A wire network of eight cells at flux 1/12 per square

1 · · · · · ·
1 · · · · · 2
3 4 5 5 5 6 7
3 · · 8 5 6 ·

Equal digits mark the unit squares of one cell, and thin wires follow the cells' outlines. With f = 1/12 flux quanta per square, bound the lowest eigenvalue λ of (−i d/ds − a)², where a is the vector potential along a wire and junctions are Kirchhoff. In a superconductor, λ sets the Little–Parks shift of Tc.

Bounds are rounded outwards (lower ones down, upper ones up). Percentages come from the printed bounds.

From the picture's lower left corner, the junctions are at A(0, 2), B(1, 2), C(2, 2), D(5, 2), E(6, 2), F(7, 2), G(1, 1), H(2, 1), I(3, 1), J(6, 1), K(4, 0), L(5, 0). A ring of length P whose flux is δ from an integer costs at least (2πδ/P)². Share out each wire's kinetic energy among rings:

cells enclosed | wires | P | flux | level | share | share×level ≥
1 | AB AB′ | 6 | 1/6 | π²/324 | 1/2 | 0.0152
2 | EF EF′ | 4 | 1/12 | π²/576 | 1/2 | 0.0085
1, 3 | AB′ AG BG | 10 | 1/3 | π²/225 | 1/6 | 0.0073
2, 7 | EF′ EJ FJ | 6 | 1/6 | π²/324 | 1/3 | 0.0101
3, 4 | AB AG BC CH GH | 8 | 1/4 | π²/256 | 1/3 | 0.0128
5, 6 | CD CH DE EJ HI IK JL KL | 12 | 1/2 | π²/144 | 1/3 | 0.0228
6, 7 | DE DL EF FJ JL | 8 | 1/4 | π²/256 | 1/3 | 0.0128
1, 3, 4 | AB′ AG BC CH GH | 12 | 5/12 | 25π²/5184 | 1/6 | 0.0079
2, 6, 7 | DE DL EF′ FJ JL | 10 | 1/3 | π²/225 | 1/6 | 0.0073
4, 5, 8 | BC BG CD DL GH HI IK′ KL | 12 | 1/2 | π²/144 | 1/2 | 0.0342
5, 6, 7 | CD CH DE EF FJ HI IK JL KL | 14 | 7/12 | 25π²/7056 | 1/6 | 0.0058

No wire's shares may exceed 1 in all, and each wire collects share×level from every ring through it. The phase θ is for later.

wire | cells beside it | ℓ | θ = 2πf∫x dy | share used | cost per probability
AB | 1, 3 | 1 | 0 | 5/6 | 0.0152 + 0.0128 = 0.0280
AB′ | 1 | 5 | −π/3 | 5/6 | 0.0152 + 0.0073 + 0.0079 = 0.0304
AG | 3 | 4 | π/6 | 2/3 | 0.0073 + 0.0128 + 0.0079 = 0.0280
BC | 4 | 1 | 0 | 1 | 0.0128 + 0.0079 + 0.0342 = 0.0549
BG | 3, 4 | 1 | −π/6 | 2/3 | 0.0073 + 0.0342 = 0.0415
CD | 5 | 3 | 0 | 1 | 0.0228 + 0.0342 + 0.0058 = 0.0628
CH | 4, 5 | 1 | −π/3 | 1 | 0.0128 + 0.0228 + 0.0079 + 0.0058 = 0.0493
DE | 6 | 1 | 0 | 1 | 0.0228 + 0.0128 + 0.0073 + 0.0058 = 0.0487
DL | 5, 6 | 2 | −5π/3 | 1 | 0.0128 + 0.0073 + 0.0342 = 0.0543
EF | 2, 7 | 1 | 0 | 1 | 0.0085 + 0.0128 + 0.0058 = 0.0271
EF′ | 2 | 3 | −π/6 | 1 | 0.0085 + 0.0101 + 0.0073 = 0.0259
EJ | 6, 7 | 1 | −π | 2/3 | 0.0101 + 0.0228 = 0.0329
FJ | 7 | 2 | −7π/6 | 1 | 0.0101 + 0.0128 + 0.0073 + 0.0058 = 0.0360
GH | 4 | 1 | 0 | 1 | 0.0128 + 0.0079 + 0.0342 = 0.0549
HI | 5 | 1 | 0 | 1 | 0.0228 + 0.0342 + 0.0058 = 0.0628
IK | 5, 8 | 2 | −2π/3 | 1/2 | 0.0228 + 0.0058 = 0.0286
IK′ | 8 | 2 | −π/2 | 1/2 | 0.0342
JL | 6 | 2 | −π | 1 | 0.0228 + 0.0128 + 0.0073 + 0.0058 = 0.0487
KL | 5 | 1 | 0 | 1 | 0.0228 + 0.0342 + 0.0058 = 0.0628

The cheapest wire bounds the whole, so λ ≥ 0.0259, set by EF′. From above, London's trial state has constant modulus. If its phase winds (0, 0, 0, 0, 0, 0, 0, 0) times around the cells, its loop currents 2πj obey Kirchhoff's equations, with lengths as resistances and winding − flux as the source:

6j₁ − j₃ = −1/6
4j₂ − j₇ = −1/12
−j₁ + 6j₃ − j₄ = −1/6
−j₃ + 4j₄ − j₅ = −1/12
−j₄ + 10j₅ − 2j₆ − 2j₈ = −1/3
−2j₅ + 6j₆ − j₇ = −1/6
−j₂ − j₆ + 4j₇ = −1/12
−2j₅ + 4j₈ = −1/12

Thus j ≈ (−0.03464, −0.03141, −0.04119, −0.04585, −0.05886, −0.05445, −0.04230, −0.05026), and Σj×(right side) ≈ 0.055485. Times 4π², over the total length 35, this gives λ ≤ 0.06259. The windings (0, 0, 0, 0, 1, 0, 0, 0) give the next-lowest value, 0.07008.

Solving on each wire gives an exact count. The levels below k² number Σ⌊kℓ/π⌋ plus the negative pivots of the Hermitian matrix with diagonal Σ cot kℓ and off-diagonals −Σexp(iθ)/sin kℓ.

Here every kℓ is below π, so only the pivots count.

k | pivots, A to L | count
0.2452 | 5.02, 7.87, 6.94, 6.65, 10.5, 4.15, 4.78, 3.42, 2.79, 1.72, 0.630, 0.0049 | 0
0.2453 | 5.02, 7.87, 6.94, 6.65, 10.5, 4.14, 4.77, 3.42, 2.78, 1.72, 0.602, −0.0098 | 1

The count gives 0.060123 ≤ λ ≤ 0.060173. The rings reach 43% of that upper bound, and London's exceeds it by 4.0%.

The three methods at this and other fields:

flux f | rings' bound, best shares | λ | London's bound | windings
1/12 | 0.0271 | 0.060123 to 0.060173 | 0.0626 | (0, 0, 0, 0, 0, 0, 0, 0)
1/6 | 0.0417 | 0.109 to 0.110 | 0.126 | (0, 0, 0, 0, 1, 0, 0, 0)
1/4 | 0.0685 | 0.158 to 0.159 | 0.189 | (0, 0, 1, 0, 1, 1, 0, 0)
1/3 | 0.0392 | 0.172 to 0.173 | 0.230 | (1, 0, 1, 0, 1, 1, 0, 0)
5/12 | 0.0347 | 0.104 to 0.105 | 0.226 | (1, 1, 1, 0, 2, 1, 0, 0)
1/2 | 0.0358 | 0.0815 to 0.0816 | 0.260 | (1, 0, 1, 1, 2, 1, 1, 0)